Certifying the spin gap of benzimidazole in the Pariser–Parr–Pople model

The molecule is C₇H₆N₂, with the SMILES c1ccc2[nH]cnc2c1. Its nine heavy atoms, numbered in that order, have one π orbital each, and the 10 bonds are 1–2–…–9, 1–9 and 4–8. The Hamiltonian is H = −t Σ hᵢⱼ + Σ εᵢnᵢ + U Σ nᵢ↑nᵢ↓ + Σ Vᵢⱼ(nᵢ − zᵢ)(nⱼ − zⱼ), where hᵢⱼ = Σσ (c†ᵢσ cⱼσ + h.c.) hops along a bond. Here t = 2.4 eV and U = 11.26 eV. The site energy εᵢ is −10 eV on nitrogen 5, −2 eV on nitrogen 7, and 0 elsewhere. The core charge zᵢ is 2 on atom 5, and 1 elsewhere. The geometry is idealized as flat, with bonds of 1.4 Å and regular rings. The last sum has each pair of atoms once. At r Å apart, Vᵢⱼ is Ohno's form U/√(1 + (Ur/14.4)²) rounded to 0.01 eV, which at the shortest distances gives 7.59 eV at 1.40 Å, 5.54 eV at 2.265 Å and 5.25 eV at 2.425 Å.

For 10 π electrons in this finite lattice model, E(S) is the lowest energy with total spin S. Which spin lies lowest, and by how much?

Bounds are rounded outwards (lower ones down, upper ones up). Gaps and percentages come from the rounded numbers.

The Hückel levels are −11.142, −5.182, −3.941, −2.245, −1.848, 1.702, 2.575, 3.035 and 5.047 eV, so 10 free electrons close a shell below a gap of 3.550 eV. Atom by atom, the frontier orbitals are (0.15, 0.48, 0.22, −0.31, −0.03, 0.41, 0.34, −0.43, −0.36) at −1.848 eV and (0.06, 0.31, −0.28, −0.12, 0.17, −0.71, 0.33, 0.19, −0.36) at 1.702 eV. The table has the first four of the five possible spins.

S | multiplets | free electrons | E(S) ≤ (Lanczos vector)
0 | 5,292 | −48.72 | −32.281
1 | 7,560 | −45.17 | −29.267
2 | 2,700 | −40.35 | −25.169
3 | 315 | −33.37 | −20.120

The trial states suggest Δ = E(1) − E(0) ≈ 3.014 eV, but a positive lower bound on Δ needs a lower bound on E(1) above −32.281 eV. We minimize ⟨H⟩ over moments for which ⟨A†B⟩ is a positive semidefinite matrix, and verify the dual solution in interval arithmetic. The sector enters as ⟨A†Z⟩ = 0 for Z = Σnᵢ − 10 and the total Sᶻ − S and S⁺, which annihilate a multiplet's top state. Rung 0 draws A and B from 1, cᵢσ, nᵢ, nᵢ↑nᵢ↓, cᵢ↑cᵢ↓ and the spins Sᵢ, and each later rung adds a family, all together with adjoints, spin-rotated images and i ↔ j.

rung | added | moments | seconds | E(0) ≥ | E(1) ≥ | Δ ≥ | Δ ≤
0 | – | 270 and 495 | 0.4 | −39.018 | −35.692 | −3.411 | 9.751
1 | nᵢ↓cᵢ↑ on the 9 atoms | 378 and 711 | 0.7 | −36.040 | −33.202 | −0.921 | 6.773
2 | c†ᵢσ cⱼσ′ and cᵢσ cⱼσ′ on the 10 bonds | 889 and 2091 | 9.4 | −33.461 | −31.053 | 1.228 | 4.194
3 | Sᶻᵢcⱼ↑ + S⁻ᵢcⱼ↓ on the 10 bonds | 1297 and 2907 | 17 | −33.236 | −30.733 | 1.548 | 3.969
4 | nᵢcⱼ↑ on the 10 bonds | 1974 and 4287 | 45 | −32.815 | −30.313 | 1.968 | 3.548

Rung 2 is the first to prove Δ > 0, and the last bracket is 52% as wide as the expected gap. For the other spins, rung 1 without the condition on S⁺ gives E(S) ≥ −28.758 eV for all S ≥ 2. So the ground state is a singlet, and these bounds put every other spin at least 1.968 eV higher. The differences of each rung's two lower bounds, 2.838, 2.408, 2.503 and 2.502 eV from rung 1 on, are only estimates. At rung 2, a rotation-invariant mixture with only ⟨S²⟩ ≥ 2 has 889 moments and gives E(1) ≥ −32.977 eV, a loss of 1.924 eV. Keeping Sᶻ = 1 but dropping the condition on S⁺ gives −31.058 eV, a loss of 0.005 eV.

Some uncertified moments at rung 4, beside the trial states', are:

moment | S = 0, optimum | S = 0, trial | S = 1, optimum | S = 1, trial
⟨Sᶻ₁⟩ | 0.000 | 0.000 | 0.089 | 0.053
⟨Sᶻ₂⟩ | 0.000 | 0.000 | 0.106 | 0.097
⟨Sᶻ₃⟩ | 0.000 | 0.000 | 0.188 | 0.291
⟨Sᶻ₄⟩ | 0.000 | 0.000 | 0.052 | −0.002
⟨Sᶻ₅⟩ | 0.000 | 0.000 | 0.078 | 0.050
⟨Sᶻ₆⟩ | 0.000 | 0.000 | 0.140 | 0.104
⟨Sᶻ₇⟩ | 0.000 | 0.000 | 0.104 | 0.091
⟨Sᶻ₈⟩ | 0.000 | 0.000 | 0.042 | 0.005
⟨h₁₂⟩ | 1.162 | 1.149 | 1.246 | 1.480
⟨h₁₉⟩ | 1.368 | 1.415 | 0.992 | 0.804
⟨h₂₃⟩ | 1.361 | 1.411 | 0.964 | 0.708
⟨h₃₄⟩ | 1.091 | 1.059 | 0.996 | 0.889
⟨h₄₅⟩ | 0.912 | 0.887 | 0.947 | 0.944
⟨h₄₈⟩ | 1.086 | 1.124 | 0.942 | 1.115
⟨h₅₆⟩ | 1.154 | 1.166 | 1.019 | 1.149
⟨h₆₇⟩ | 1.358 | 1.388 | 1.039 | 1.068
electrons per orbital at −2.245 | 1.916 | 1.932 | 1.583 | 1.523
electrons per orbital at −1.848 | 1.894 | 1.919 | 1.504 | 1.504
electrons per orbital at 1.702 | 0.188 | 0.162 | 0.723 | 0.745
electrons per orbital at 2.575 | 0.125 | 0.106 | 0.327 | 0.352